Inner projections for two electrons on a sphere

Two electrons on the surface of a sphere in ℝ³ have H = −½(∇₁² + ∇₂²) + V, with V = 2/r along the chord r, for unit radius. For a radius of 2 bohr the energy is E/4 hartree. E is the second level of symmetry ³Pᵉ, whose states are functions of r times x₁y₂ − x₂y₁.

Bounds are rounded outwards (lower ones down, upper ones up). Gaps come from the printed numbers.

Write the state as f(r) times the free state with orbital momenta 1 and 1. On f, H = 2 + K + V, and means ⟨…⟩ have the weight r³(4 − r²) on [0, 2]. Here Krᵏ = ¼k(k + 6) rᵏ − k(k + 2) rᵏ⁻², so Kr = −3/r + (7/4)r and Kr² = −8 + 4r². Its levels are 0, 4, 10, 18, … ⟨Krᵏ⟩ = 0 and ⟨r⟩ = 48/35 give ⟨r⁻¹⟩ = 4/5, ⟨r²⟩ = 2, ⟨r³⟩ = 64/21, ⟨r⁴⟩ = 24/5 and ⟨r⁵⟩ = 256/33.

Schwarz's inequality gives V ≥ |g⟩⟨g|/⟨g²/V⟩ for any g. Choosing g = (K − ε)f makes this weaker repulsion solvable: it lifts as many of K's levels above ε as the quadratic form G = ⟨fg⟩ + ⟨g²/V⟩ has negative directions. Try f = 1 − (1/2)r², with Kf = 4 − 2r² and 1/V = r/2:
⟨f²⟩ = ⟨1 − r² + (1/4)r⁴⟩ = 1 − 2 + 6/5 = 1/5
⟨rf²⟩ = ⟨r − r³ + (1/4)r⁵⟩ = 48/35 − 64/21 + 64/33 = 304/1155.
So G = (152/1155)(ε − 4)² − (1/5)(ε − 4), negative from 4.000 to 5.520. Hence E − 2 ≥ 5.519.

At ε = 5.829, one of two levels must be lifted:
f = 1 + 1.472r − 1.465r²
g = −4.416/r + 5.891 − 6.004288r + 2.679485r²
⟨fg⟩ ≈ −1.204096
⟨g²/V⟩ ≈ 1.204081.
G ≈ −0.000015 < 0, so E − 2 ≥ 5.829. Bazley's projection on 2, 3, 4, 8 and 16 of K's eigenfunctions gives 5.663, 5.798, 5.828, 5.8500 and 5.85325.

Building f from the first n of 1, r, r², …, with Rayleigh–Ritz in the same, encloses E − 2. Gaps are relative to V's shift of this level, about 1.85.
n | lower | upper | gap | time
3 | 5.829 | 5.859 | 1.6% | 10 ms
4 | 5.853742 | 5.853781 | 0.0021% | 10 ms
6 | 5.8537770588 | 5.8537770648 | 3.2×10⁻⁷% | 20 ms
So 7.8537770588 ≤ E ≤ 7.8537770648.